Testing a bound from the variance for a sextic single well

A particle on the line has H = −d²/dx² + V with V = x⁶/5 − x⁴/10 − x³ − x/2 (ħ²/2m = 1). E₀ is its lowest energy. The state ψ = φ = e^(−x²) has mean energy η and variance σ². Let C = η − σ²/4, which is Temple's formula with the gap above φ in the harmonic problem whose lowest state is φ. Prove or refute the claim E₀ ≥ C.

Bounds are rounded outwards (lower ones down, upper ones up), energy variances are rounded up, and in the proof C is rounded towards E₀. Percentages come from the rounded numbers as printed.

For ψ = φ = e^(−x²), (H − 1)ψ = (x⁶/5 − x⁴/10 − x³ − 4x² − x/2 + 1)φ. Averaging over the normalized φ², x is Gaussian with mean 0 and variance 1/4, so ⟨x⟩ = 0, ⟨x²⟩ = 1/4, ⟨x³⟩ = 0, ⟨x⁴⟩ = 3/16, ⟨x⁵⟩ = 0, ⟨x⁶⟩ = 15/64, ⟨x⁸⟩ = 105/256, ⟨x⁹⟩ = 0, ⟨x¹⁰⟩ = 945/1024 and ⟨x¹²⟩ = 10395/4096. Then
  (ψ, (H − 1)ψ) = ⟨x⁶/5 − x⁴/10 − x³ − 4x² − x/2 + 1⟩ = 3/64 − 3/160 − 1 + 1 = 9/320
  ‖(H − 1)ψ‖² = ⟨x¹²/25 − x¹⁰/25 − 2x⁹/5 − 159x⁸/100 + 11x⁶/5 + 81x⁵/10 + 84x⁴/5 + 2x³ − 31x²/4 − x + 1⟩ = 2079/20480 − 189/5120 − 3339/5120 + 33/64 + 63/20 − 31/16 + 1 = 43839/20480
so η = 1 + 9/320 = 329/320 and σ² = 43839/20480 − (9/320)² < 2.14. Exactly, σ² = 109557/51200, so C = 329/320 − (109557/51200)/4 > 0.49. Temple's inequality would need a proof that the rest of the spectrum lies above 329/320 + 4 = 1609/320.

Take ψ = φ = e^(−(x − 1)²), so that ψ′/φ = 2 − 2x. Averaging over the normalized φ², x is Gaussian with mean 1 and variance 1/4, so ⟨x⟩ = 1, ⟨x²⟩ = 5/4, ⟨x³⟩ = 7/4, ⟨x⁴⟩ = 43/16 and ⟨x⁶⟩ = 499/64. Then
  kinetic = ⟨4x² − 8x + 4⟩ = 5 − 8 + 4 = 1
  potential = ⟨x⁶/5 − x⁴/10 − x³ − x/2⟩ = 499/320 − 43/160 − 7/4 − 1/2 = −307/320
and E₀ ≤ 1 − 307/320 = 13/320 < 0.05. That is less than C, so the claim is false.

A valid lower bound. For real W(x), integrating ‖ψ′ + Wψ‖² by parts gives H = A†A + U, with A = d/dx + W and U = V + W′ − W². As A†A ≥ 0, E₀ ≥ inf U, and a number lies under U if the difference can be written with no negative term. With W = bx³ + a, U = (1/5 − b²)x⁶ − x⁴/10 − (2ab + 1)x³ + 3bx² − x/2 − a², and inf U is largest near a = −0.530 and b = 0.392. For W = 2x³/5 − 11/20,
  W′ = 6x²/5 and W² = 4x⁶/25 − 11x³/25 + 121/400
  U = x⁶/25 − x⁴/10 − 14x³/25 + 6x²/5 − x/2 − 121/400
  U + 37/100 = (x − 1/4)²[(x − 7/4)²[(1/25)(x + 2)² + 2097/21800] + (242/2725)(x − 199/176)²] + (1/256)(x − 83/50)² + 193/320000 ≥ 0
so E₀ ≥ −37/100 = −0.37.

So −0.37 ≤ E₀ ≤ 0.05, a gap of 19% of the zero-point energy (2.18). Numerically (uncertified) E₀ ≈ −0.183. On the same scale the lower bound misses it by 8.6%, and the upper by 11%. C ≈ 0.493 lies above the numerical E₀ by 31% of that scale. The next level is near 2.13, against η ≈ 1.03.